7 repelling beads joined by 11 springs

Classical beads a to g move in three dimensions. Each of the springs ab, ag, bc, bg, cd, ce, cf, cg, de, df, ef has the energy r²/2, and each of the 21 pairs of beads adds 1/r, r being their distance. Springs can cross. Enclose the lowest energy E₀.

Bounds are rounded outwards (lower ones down, upper ones up), the best c down, and energies in other dimensions up. Unless stated otherwise, gaps come from the printed bounds.

For any w > 0, 1/r ≥ m(w) − wr²/2 with m = (3/2)w^(1/3), and equality at w = 1/r³. Giving each pair a weight w leaves Σ m(w) plus a quadratic form in the positions, with the matrix Ω = L − L(w), where L is the springs' graph Laplacian and L(w) that of the weights. So Ω ⪰ 0 proves E₀ ≥ Σ m(w).

Equal weights. The degrees are 2, 3, 5, 3, 3, 3, 3, and det(λ − L) = λ(λ − 4)³(λ³ − 10λ² + 26λ − 14). Its lowest nonzero root, 0.7269, must cover the eigenvalue 7w of L(w), so w = 0.1038 (rounded down) and E₀ ≥ 14.80.

Paths. There are 11, 7, 3 pairs at graph distances D = 1, 2, 3. Try w = c/D³. By Cauchy–Schwarz a pair's r² is at most D times the sum of r² along a shortest path, so it loads each spring there by c/D², shared equally among such paths. The loads, divided by c, are
bc cg: 1 + (7/2)/4 + (3/2)/9 = 2.0417
cd ce cf: 1 + 2/4 + 1/9 = 1.6111
ab ag: 1 + (1/2)/4 + (3/2)/9 = 1.2917
bg de df ef: 1
Loads up to 1 keep Ω ⪰ 0, so c ≈ 0.4898. The unrounded c gives m ≈ 1.1824, 0.5912, 0.3941 and E₀ ≥ 18.32. Testing Ω directly allows c = 0.5621, for 19.18.

Free weights. E is convex in the Gram matrix of the beads, so its minimum in 6 dimensions is easy to find, and its unrounded distances give the best w, here rounded down.
pairs | D | r | w | m | r in 3D
ab ag | 1 | 1.093 | 0.766 | 1.3725 | 1.09
bc cg | 1 | 1.334 | 0.421 | 1.1242 | 1.34
bg | 1 | 0.917 | 1.29 | 1.6329 | 0.91
cd ce cf | 1 | 1.186 | 0.599 | 1.2644 | 1.19
de df ef | 1 | 0.976 | 1.07 | 1.5342 | 0.97–0.98
ac | 2 | 2.245 | 0.0883 | 0.6680 | 2.25
bd be bf dg eg fg | 2 | 2.408 | 0.0715 | 0.6226 | 2.30–2.52
ad ae af | 3 | 3.336 | 0.0269 | 0.4494 | 3.34
Ω has the diagonal 0.299, 0.309, 2.273, 0.091, 0.091, 0.091, 0.309, and exact elimination finds only the positive pivots 0.299, 0.125, 0.173, 0.01, 0.01, 0.001. So E₀ ≥ 20.773. Weights of 14 digits (<0.01 s) give 20.7920, and with the best of 150 descents in 3D,
20.7920 ≤ E₀ ≤ 20.7958.

Relative to the upper bound, the gap is 29% with equal weights, 12% with paths, 7.8% with the best c and 0.018% with free weights. The relaxed optimum spans 4 dimensions (numerically), with Σx² = 11.1, 0.476, 0.476, 0.420 along its principal axes. The trial has Σx² = 11.1, 0.892, 0.477. Of the gap, from unrounded values, under 0.1% is the quadratic form Ω, and the tangents lose over 99.9%, led by the row of bd (99.3%). The best energies found in 1D (23.0188) and in 2D (21.0625) obey the same bound.